Building the Kantorovich potential of four electrons on 9 sites of a simple cubic lattice

A finite lattice model has four electrons, at most one per site. The sites are A (0,1,0), B (1,0,1), C (0,1,1), D (1,1,1), E (2,1,1), F (0,2,1), G (1,2,1), H (2,1,2), J (0,2,2). The Coulomb pair energy 120/r is rounded to w = 120, 85, 69, 60, 54, 49, 42 at squared distances r² = 1, 2, 3, 4, 5, 6, 8. The mean occupations are ρ = A 0.4, B 0.4, C 0.4, D 0.6, E 0.8, F 0.2, G 0.4, H 0.6, J 0.2. A plan is a mixture of configurations (lists of occupied sites) with these means, and V is the least mean repulsion of any plan. No quantum state with these occupations has less.

The pair energies are
   B   C   D   E   F   G   H   J
A 69 120  85  54  85  69  42  54
B     85 120  85  54  60  69  49
C        120  60 120  85  54  85
D            120  85 120  85  69
E                 54  85 120  49
F                    120  49 120
G                         69  85
H                             54

Given any potential u on the sites, call a configuration's repulsion minus its sum of u its net energy. If c is the lowest of the 126 net energies, averaging gives V ≥ c + Σ u_i ρ_i. Start from the Fermi–Amaldi potential, 3/4 of Σ_{j≠i} w_ij ρ_j, rounded: u = A 188, B 216, C 232, D 267, E 209, F 224, G 231, H 196, J 185. The lowest is ABFH, with c = 368 − 188 − 216 − 224 − 196 = −456, so V ≥ −456 + 873.6 = 417.6.

If every lowest configuration has at most k electrons in a set S, but ρ(S) > k, raising u on S by δ gains δ(ρ(S) − k), until a fuller configuration ties. Each step scans many sets for an S with a large gain. It lists the configurations that are lowest, then one that ties with them soonest and its present net energy.
1. S = EH has ρ = 1.4 but gets 1 from ABFH. BEFH has 2 there, at 431 − 216 − 209 − 224 − 196 = −414, so δ = 42. Now u = (188, 216, 232, 267, 251, 224, 231, 238, 185), c = −498, V ≥ 434.4.
2. S = DEG has ρ = 1.8 but gets at most 1 from ABFH, BEFH. CEGH has 2 there, at 473 − 232 − 251 − 231 − 238 = −479, so δ = 19. Now u = (188, 216, 232, 286, 270, 224, 250, 238, 185), c = −517, V ≥ 449.6.
3. S = ABCDEJ has ρ = 2.8 but gets 2 from BEFH, CEGH. ABEJ has 4 there, at 360 − 188 − 216 − 270 − 185 = −499, so δ = 18/2 = 9. Now u = (197, 225, 241, 295, 279, 224, 250, 238, 194), c = −535, V ≥ 456.8.
4. S = ABCDEH has ρ = 3.2 but gets at most 3 from ABEJ, ADHJ, AEHJ, BCEG, BEFH, BEGJ, CEGH. BCEH has 4 there, at 473 − 225 − 241 − 279 − 238 = −510, so δ = 25. Now u = (222, 250, 266, 320, 304, 224, 250, 263, 194), c = −610, V ≥ 461.8.
5. S = DFG has ρ = 1.2 but gets at most 1 from ABEJ, ADHJ, AEHJ, BCEG, BCEH, BEFH, CEGH. ADFH has 2 there, at 431 − 222 − 320 − 224 − 263 = −598, so δ = 12. Now u = (222, 250, 266, 332, 304, 236, 262, 263, 194), c = −622, V ≥ 464.2.
6. S = ABCDEH has ρ = 3.2 but gets 3 from ADFH, ADHJ, BCEG, BEFH, CEGH, DEFH. ADEH has 4 there, at 506 − 222 − 332 − 304 − 263 = −615, so δ = 7. Now u = (229, 257, 273, 339, 311, 236, 262, 270, 194), c = −643, V ≥ 465.6.

The lowest configurations can now be mixed into ρ, and such a plan attains the bound:
probability | configuration | repulsion | sum of u
0.4 | BCEG | 85 + 85 + 60 + 60 + 85 + 85 = 460 | 1103
0.2 | ADEH | 85 + 54 + 42 + 120 + 85 + 120 = 506 | 1149
0.2 | ADHJ | 85 + 42 + 54 + 85 + 69 + 54 = 389 | 1032
0.2 | DEFH | 120 + 85 + 85 + 54 + 120 + 49 = 513 | 1156
Hence V = 0.4·460 + 0.2·506 + 0.2·389 + 0.2·513 = 465.6, which is 116.4 below the mean field, Σ_{i<j} w_ij ρ_i ρ_j = 582. Relative to that 116.4, the gap was 41% initially, 27% after step 1, 7.6% after step 3 and 1.2% after step 5.